Closed-walk bounds for the Γ-matrix Kitaev model on the Cairo pentagonal lattice, K = (1, 1)

Spins 3/2, each with five anticommuting Hermitian matrices Γ that square to 1, sit on the infinite Cairo pentagonal lattice (the dual of the tiling 3².4.3.4). Its 2D cell has six sites (A1, A2, B1 to B4), and B2(0,−1) is B2 shifted by (0,−1) cells. Each cell's ten bonds form two symmetry classes:
class 1, K₁ = 1: A1–B1, A1–B2(0,−1), A1–B3, A1–B4, A2–B1(1,0), A2–B2, A2–B3, A2–B4(1,1) (making a connected net)
class 2, K₂ = 1: B1–B2, B3–B4(1,0) (making dimers)
A site uses a different Γ for each of its bonds in H = Σ K ΓᵢΓⱼ. Bound the ground-state energy per site, e, without assuming a flux sector.

Bounds are rounded outwards (lower ones down, upper ones up), and any percentage after “over” down. Gaps come from the printed bounds.

Kitaev's mapping turns H into free Majorana fermions with conserved bond signs uᵢⱼ = −uⱼᵢ = ±1. For the best signs, e = −⟨|ε|⟩/2, averaged over the eigenvalues ε of Mᵢⱼ = iKuᵢⱼ. Row sums show |ε| ≤ 4. The moments μₙ = ⟨εⁿ⟩ count closed walks, and odd loops cancel against their reverses. Let w₁, w₂, w₃ be the mean product of iu around these loops, from −1 (π flux) to 1:
w₁: A1–B3–A2–B2–B1–A2(−1,0)–B3(−1,0)–B4, eight octagons a cell
w₂: A1–B1–A2(−1,0)–B4(0,1)–A1(0,1)–B2–A2–B3, two octagons a cell
w₃: A1–B3–A2–B4(1,1)–B3(0,1)–A1(0,1)–B4(0,1)–A2(−1,0)–B3(−1,0)–B4, two decagons a cell
With ΣK² = 4 at A1 and 3 at B1,
  μ₂ = 10/3
  μ₄ = 58/3
  μ₆ = 394/3
  μ₈ = 2890/3 + (64/3)w₁ + (16/3)w₂
  μ₁₀ = 22190/3 + 480w₁ + (380/3)w₂ + (20/3)w₃
  μ₁₂ = 175618/3 + 7200w₁ + 1968w₂ + 192w₃ + 120v
where −1 ≤ v ≤ 1 averages the 30 further loops a cell that 12 steps can trace.

Cauchy–Schwarz gives e ≥ −√μ₂/2 ≥ −0.9129. An even polynomial that touches t = |ε| from above at 1 and 5/2 uses more:
  1475 + 2211t² − 272t⁴ + 16t⁶ − 3430t = (t − 1)²(2t − 5)²(59 + 28t + 4t²) ≥ 0.
Averaging gives 3430⟨|ε|⟩ ≤ 17063/3 for any flux. So e ≥ −17063/20580 > −0.8292.

For a trial sector, take u = 1 along each bond as listed, but −1 on A1–B3, repeated in every cell. Then w₁ = −1, w₂ = −1 and w₃ = 1, and this sector has μ₄ = 58/3 and μ₆ = 394/3. Hölder's inequality gives e ≤ −√(μ₂³/μ₄)/2 ≤ −0.6920, and polynomials under |ε| of degree 8, 12, 16 and 60 give −0.7821, −0.7957, −0.8104 and −0.8141. An uncertified band sum is −0.8142.

Any even polynomial above |ε| on [0, 4] bounds e from below once every loop is given its worst flux. A linear program picks one of each degree, and Sturm's theorem checks it. The last two columns describe the uncertified optimum, and like the gap they use the loop relations.
degree | loop types | e ≥ | with loop relations | relative gap to −0.8141 | touches at t | w₁, w₂, w₃
2 | 0 | −0.9129 | −0.9129 | 12% | 1.8 | –
4 | 0 | −0.8768 | −0.8768 | 7.7% | 1.6, 4.0 | –
6 | 0 | −0.8268 | −0.8268 | 1.6% | 1.1, 2.7 | –
8 | 2 | −0.8249 | −0.8249 | 1.3% | 1.0, 2.6, 4.0 | −1, −1
10 | 3 | −0.8170 | −0.8167 | 0.32% | 0.8, 1.7, 2.7 | −0.94, −0.88, 1
12 | 8 | −0.8170 | −0.8159 | 0.22% | 0.8, 1.6, 2.7, 4.0 | −0.97, −0.94, 1
14 | 24 | −0.8168 | −0.8148 | 0.086% | 0.7, 1.5, 2.6, 2.8 | −1, −1, 1
16 | 72 | −0.8168 | −0.8147 | 0.074% | 0.7, 1.5, 2.6, 2.7, 4.0 | −1, −1, 1
18 | 233 | −0.8168 | −0.8144 | 0.037% | 0.7, 1.3, 1.7, 2.7, 2.8 | −1.00, −1.00, 1.00
Two loops of type 1 merge into one of type 2, whose sign is minus their product. That relation requires −2w₁ + w₂ ≤ 1. Without the relations, the optimum at degree 10 has w₁ = −1 and w₂ = −0.34, which makes the left side 1.66.

The best lower bound is the table's entry for degree 18 with loop relations, from a separate polynomial that isn't printed. So −0.8144 ≤ e ≤ −0.8141. At degree 18 with the loop relations, w₁ ≥ −0.93 would force e ≥ −0.8140, so over 96% of those octagons have π flux; and w₂ ≥ −0.88 would force e ≥ −0.8140, so over 94% of those octagons have π flux; and w₃ ≤ 0.87 would force e ≥ −0.8140, so over 93% of those decagons have zero flux.